7 repelling beads joined by 8 springs

Classical beads a to g move in three dimensions. Each of the springs ab, ag, bc, cd, ce, cg, de, df has the energy r²/2, and each of the 21 pairs of beads adds 1/r², r being their distance. Springs can cross. Enclose the lowest energy E₀.

Bounds are rounded outwards (lower ones down, upper ones up), the best c down, and energies in other dimensions up. Gaps come from the printed bounds.

For any w > 0, 1/r² ≥ m(w) − wr²/2 with m = √(2w), and equality at w = 2/r⁴. Giving each pair a weight w leaves Σ m(w) plus a quadratic form in the positions, with the matrix Ω = L − L(w), where L is the springs' graph Laplacian and L(w) that of the weights. So Ω ⪰ 0 proves E₀ ≥ Σ m(w).

Equal weights. The degrees are 2, 2, 4, 3, 2, 1, 2, and det(λ − L) = λ(λ − 2)(λ − 3)(λ⁴ − 11λ³ + 38λ² − 44λ + 14). Its lowest nonzero root, 0.514, must cover the eigenvalue 7w of L(w), so w = 0.07342 (rounded down) and E₀ ≥ 8.04.

Paths. There are 8, 8, 4, 1 pairs at graph distances D = 1, 2, 3, 4. Try w = c/D⁴. By Cauchy–Schwarz a pair's r² is at most D times the sum of r² along a shortest path, so it loads each spring there by c/D³, shared equally among such paths. The loads, divided by c, are
cd: 1 + 3/8 + 3/27 + 1/64 = 1.5017
bc cg: 1 + 3/8 + 2/27 + (1/2)/64 = 1.4569
df: 1 + 2/8 + 2/27 + 1/64 = 1.3397
ce: 1 + 2/8 + 1/27 = 1.287
ab ag: 1 + 1/8 + 1/27 + (1/2)/64 = 1.1698
de: 1 + 1/8 = 1.125
Loads up to 1 keep Ω ⪰ 0, so c ≈ 0.6659. The unrounded c gives m ≈ 1.1540, 0.2885, 0.1282, 0.0721 and E₀ ≥ 12.12. Testing Ω directly allows c = 0.7309, for 12.70.

Free weights. E is convex in the Gram matrix of the beads, so its minimum in 6 dimensions is easy to find, and its unrounded distances give the best w, here rounded down.
pairs | D | r | w | m
ab ag | 1 | 1.258 | 0.799 | 1.26412
bc cg | 1 | 1.368 | 0.57 | 1.06771
cd | 1 | 1.364 | 0.578 | 1.07517
ce | 1 | 1.271 | 0.766 | 1.23774
de | 1 | 1.207 | 0.941 | 1.37186
df | 1 | 1.288 | 0.727 | 1.20582
ac | 2 | 2.023 | 0.119 | 0.48785
bd dg | 2 | 2.544 | 0.0477 | 0.30887
be eg | 2 | 2.411 | 0.0592 | 0.34409
bg | 2 | 1.672 | 0.256 | 0.71554
cf | 2 | 2.617 | 0.0426 | 0.29189
ef | 2 | 2.342 | 0.0664 | 0.36442
ad | 3 | 3.328 | 0.0163 | 0.18055
ae | 3 | 3.169 | 0.0198 | 0.19900
bf fg | 3 | 3.685 | 0.0108 | 0.14697
af | 4 | 4.476 | 0.00498 | 0.09980
Ω has the diagonal 0.242, 0.257, 1.354, 0.642, 0.088, 0.137, 0.257, and exact elimination finds only the positive pivots 0.242, 0.09, 0.08, 0.08, 0.0008, 0.0004. So E₀ ≥ 13.4931. Weights of 14 digits (<0.01 s) give 13.498694, and with the best of 150 descents in 3D,
13.498694 ≤ E₀ ≤ 13.498695.

Relative to the upper bound, the gap is 40% with equal weights, 10% with paths, 5.9% with the best c and under 0.0001% with free weights. The relaxed optimum spans 3 dimensions (numerically), with Σx² = 14.9, 1.68, 1.40 along its principal axes. The best energies found in 1D (16.2334) and in 2D (13.5211) obey the same bound.